Nucleation of superconductivity in a film in a uniform magnetic field

The linearized Ginzburg–Landau operator H = −∂²/∂x² + (−i∂/∂y − A(x))² acts in the continuum strip, with ∂ψ/∂x = 0 at x = 0 and ∂ψ/∂x = −ψ at x = 1. The field B = A′ is 1 for 0 < x < 1, and A(0) = 0. Enclose E, the bottom of the spectrum.

Bounds are rounded outwards (lower ones down, upper ones up), and the least values of G and the parabolas' minima are rounded down. Gaps come from the printed numbers.

Here A = x. For ψ = e^(iky)f(x), the potential for f is (A − k)², with lowest level E(k).

From above, take f = 6 − x − x² on 0 < x < 1.
x | ∫f² | ∫f′² | ∫Af² | ∫A²f²
0 to 1 | 811/30 | 13/3 | 709/60 | 764/105
The best k is ⟨A⟩ ≈ 0.4371, with energy 0.1603 + 0.2692 − 0.1911 + 0.5919 (the last from the boundary), so E ≤ 0.831.

At k = 0.4, for any continuous F, expanding ∫(f′ + Ff)² ≥ 0 bounds E(k) by the least of G = F′ − F² + (A − 0.4)².
x | F | G | least
0 to 0.25 | 0.72x | 0.88 − 0.8x + 0.4816x² | 0.710
0.25 to 0.5 | −0.04 + 0.88x | 1.0384 − 0.7296x + 0.2256x² | 0.730
0.5 to 0.75 | −0.12 + 1.04x | 1.1856 − 0.5504x − 0.0816x² | 0.726
0.75 to 1 | −0.36 + 1.36x | 1.3904 + 0.1792x − 0.8496x² | 0.720
The boundary terms have the right sign, as F(0) = 0 ≥ 0 and F(1) = 1 ≤ 1, so E(0.4) ≥ 0.710, against an uncertified estimate of 0.817.

A ranges from 0 to 1, and beyond those k the potential only rises. In between, E(k) − k² is a minimum of functions linear in k, so it's concave and lies above its chords. Fine step potentials bound E(k) at each node:
k | E(k) ≥ | parabola below E back to the last node (rounded) | its minimum
0 | 0.999 | – | –
0.4 | 0.817 | k² − 0.8550k + 0.9990 | 0.817 at 0.4
1 | 1.126 | k² − 0.8850k + 1.0110 | 0.815 at 0.44
The weakest stretch, 0.4 to 1, gives E ≥ 0.815.

Finite elements at k = 0.435 give E ≤ 0.816024. Adding nodes where the bound is weakest, with each E(k) bounded to five places:
nodes | weakest k | lower | gap/max abs(B) | seconds
2 | 0.44 | 0.8093 | 0.0067 | 0.02
4 | 0.44 | 0.815927 | 9.7e-5 | 0.03
5 | 0.43 | 0.815979 | 4.5e-5 | 0.04
With 5 nodes, the parabolas stay above the unrounded upper bound outside [0.4, 0.5], so any minimizing k lies there.

At k = 0.435, ⟨x⟩ ≈ 0.43, ⟨(A − k)²⟩ ≈ 0.0756 and E″ ≈ 1.9 (uncertified). The commutator bound H ≥ B ≥ 1 is false here, as it omits a boundary term.